Moment hierarchy for a compass-type model on the J₁–J₂ diamond lattice, K = (−1, −0.5, −1)

Spins 1/2 with Pauli matrices σ = (X, Y, Z) sit on the infinite J₁–J₂ diamond lattice. Its 3D cell has two sites (A1, A2), and A2(1,0,0) is A2 shifted by (1,0,0) cells. Each cell's 16 bonds form three symmetry classes:
class 1, K₁ = −1: x-bonds A1–A2, A1–A2(1,0,0), A1–A2(0,1,0), A1–A2(0,0,−1) (first neighbours, making a connected net)
class 2, K₂ = −0.5: x-bonds A1–A1(1,0,0), A1–A1(0,1,0), A1–A1(1,0,1), A1–A1(0,1,1), A2–A2(1,0,0), A2–A2(0,1,0), A2–A2(1,0,1), A2–A2(0,1,1) (second neighbours, making separate nets)
class 3, K₃ = −1: y-bonds A1–A1(0,0,1), A2–A2(1,−1,0); z-bonds A1–A1(1,−1,0), A2–A2(0,0,1) (second neighbours, making sheets)
H = Σ K σᵞᵢσᵞⱼ counts each bond once. Here γ is the bond's own axis. Bound the ground-state energy per site, e.

Bounds and proved ranges are rounded outwards (lower ends down, upper ends up), and a tiny safety margin can shift even round values. Gaps and percentages come from the printed numbers.

Let k₁, k₂, k₃ be the means of ⟨σᵞσᵞ⟩ over each class. Then e = −2k₁ − 2k₂ − 2k₃. A symmetry that permutes the bonds' axes permutes X, Y and Z with them, by a rotation that includes time reversal if the permutation is odd. Squares give a first bound. Products are symmetrized, so that anticommuting strings cancel, and a string outside H is bounded by ±1.
Call A1 site 0 and A2, A2(1,0,0), A2(0,1,0), A2(0,0,−1), A1(1,0,0), A1(−1,0,0), A1(0,1,0), A1(0,−1,0), A1(1,0,1), A1(−1,0,−1), A1(0,1,1), A1(0,−1,−1), A1(0,0,1), A1(0,0,−1), A1(1,−1,0), A1(−1,1,0) sites 1 to 16, with T₁ = X₀X₁+X₀X₂+X₀X₃+X₀X₄, T₂ = X₀X₅+X₀X₆+X₀X₇+X₀X₈+X₀X₉+X₀X₁₀+X₀X₁₁+X₀X₁₂ and T₃ = Y₀Y₁₃+Y₀Y₁₄+Z₀Z₁₅+Z₀Z₁₆. For V = −8.3 + T₁ + 0.5 T₂ + 0.9 T₃,
  0 ≤ V² = 68.89 − 16.6 T₁ − 8.3 T₂ − 14.94 T₃ + T₁² + T₁T₂ + 1.8 T₁T₃ + 0.25 T₂² + 0.9 T₂T₃ + 0.81 T₃².
On average T₁ = 4k₁, T₂ = 8k₂, T₃ = 4k₃, T₁² ≤ 8 + 8k₂, T₁T₂ ≤ 24 + 8k₁, T₁T₃ = 0, T₂² ≤ 64, T₂T₃ = 0 and T₃² ≤ 8, so −58.4 k₁ − 58.4 k₂ − 59.76 k₃ ≥ −123.37.
Multiplying by 0.03347 gives e ≥ −4.1292 + R, with the remainder R = −0.04536 k₁ − 0.04536 k₂ + 0.00017 k₃ (rounded away from zero). Since k₁ ≤ 1, k₂ ≤ 1 and k₃ ≥ −1, R ≥ −0.09089. So e ≥ −4.2201.

Any state bounds e from above. These repeat a unit along the given cell vectors, perhaps with commuting or disjoint gates on top, so that interval arithmetic can evaluate them on the infinite lattice.
optimized unit | repeated by | e ≤
two unentangled spins | (1,0,0) (0,1,0) (0,0,1) | −4 + 10⁻⁶
two spins with 16 commuting gates exp(−iθSᶻSᶻ), one a bond, in local axes | (1,0,0) (0,1,0) (0,0,1) | −4.0621
one 16-site cluster | (2,−2,0) (1,1,0) (1,0,2) | −4.0273
one 16-site cluster joined by four 4-site gates | (2,−2,0) (1,1,0) (1,0,2) | −4.0415

The matrix ⟨P†Q⟩ over any list of operators is positive semidefinite in every state. A ground state averaged over symmetries keeps its energy, so entries can be equated under translations and 16 point operations, and many vanish or coincide by spin symmetries and time reversal. Optimizing over the remaining entries, or moments, is a semidefinite program, whose dual certificate is verified in interval arithmetic. The list is centred on A1, with 1 included, and reach is the sum of an operator's sites' distances from the centre, in bonds. For example, with A1, A2, A1(1,0,0), A1(0,0,1) as sites 0 to 3, the matrix's real part includes
P \ Q | X₀ | X₁ | X₂ | iZ₀Y₃
X₀ | 1 | k₁ | k₂ | k₃
X₁ | k₁ | 1 | ⟨X₁X₂⟩ | 0
X₂ | k₂ | ⟨X₁X₂⟩ | 1 | 0
iZ₀Y₃ | k₃ | 0 | 0 | 1

rung | operators added (how many) | moments | e ≥ | relative gap to −4.0621 | uncertified k₁, k₂, k₃ | seconds
1 | X, Y, Z to reach 1 (51); H's own bond strings to reach 1 (16) | 18 | −4.1861 | 3.1% | 0.95, 0.95, 0.18 | <0.1
2 | X, Y, Z to reach 2 (249); H's own bond strings to reach 3 (214) | 751 | −4.1861 | 3.1% | 0.95, 0.95, 0.18 | 1
3 | other Pauli strings on bonds to reach 2 (464) | 1338 | −4.0693 | 0.18% | 0.98, 0.98, 0.07 | 3
4 | X, Y, Z to reach 3 (717); other Pauli strings on bonds to reach 4 (3392) | 4013 | −4.0668 | 0.12% | 0.98, 0.98, 0.07 | 46
Here and below, a list inherits the bound of any list that it contains, where that is higher than its own solve gave.

Starting from rung 3's −4.0693, each group of operators is either dropped or extended by one shell, and the extensions' gains were used to choose rung 4:
operators | e ≥ if dropped | next reach (how many) | moments | e ≥ if extended
X, Y, Z | −4.0909 | 3 (717) | 1474 | −4.0673
H's own bond strings | −4.0694 | 4 (424) | 2375 | −4.0693
other Pauli strings on bonds | −4.1861 | 3 (1712) | 2542 | −4.0675
Dropping other Pauli strings on bonds costs most, 0.1168 or 1622% of that rung's gap. Of the extensions that were run, that of X, Y, Z gains most, 0.002 or 28% of that rung's gap.

Rung 4 raises the −4.2201 worked out above to −4.0668, with a separate certificate that isn't printed. So −4.0668 ≤ e ≤ −4.0621, which is 0.0621 to 0.0668 below the unentangled state's −4. Minimizing and maximizing a mean under rung 3 and e ≤ −4.0621 bounds it too.
symmetry-averaged mean | rung 4, uncertified | best trial state | proved range
k₁ | 0.983 | 0.985 | 0.968 to 0.993
k₂ | 0.983 | 0.985 | 0.967 to 0.992
k₃ | 0.068 | 0.062 | 0.047 to 0.095

At other values of K₃, rung 3 and a state with commuting gates, its repeating unit and angles chosen afresh for each row, give these bounds, beside the rung's uncertified means:
K₃ | e ≥ | e ≤ | relative gap | k₁ | k₂ | k₃
−1.75 | −4.2201 | −4.1880 | 0.77% | 0.94 | 0.94 | 0.13
−1.5 | −4.1594 | −4.1387 | 0.50% | 0.96 | 0.96 | 0.11
−1.25 | −4.1094 | −4.0967 | 0.31% | 0.97 | 0.97 | 0.09
−0.75 | −4.0387 | −4.0350 | 0.092% | 0.99 | 0.99 | 0.05
−0.5 | −4.0171 | −4.0156 | 0.037% | 1.00 | 1.00 | 0.03
0 | −4.0001 | −3.9999 | 0.0050% | 1.00 | 1.00 | 0.00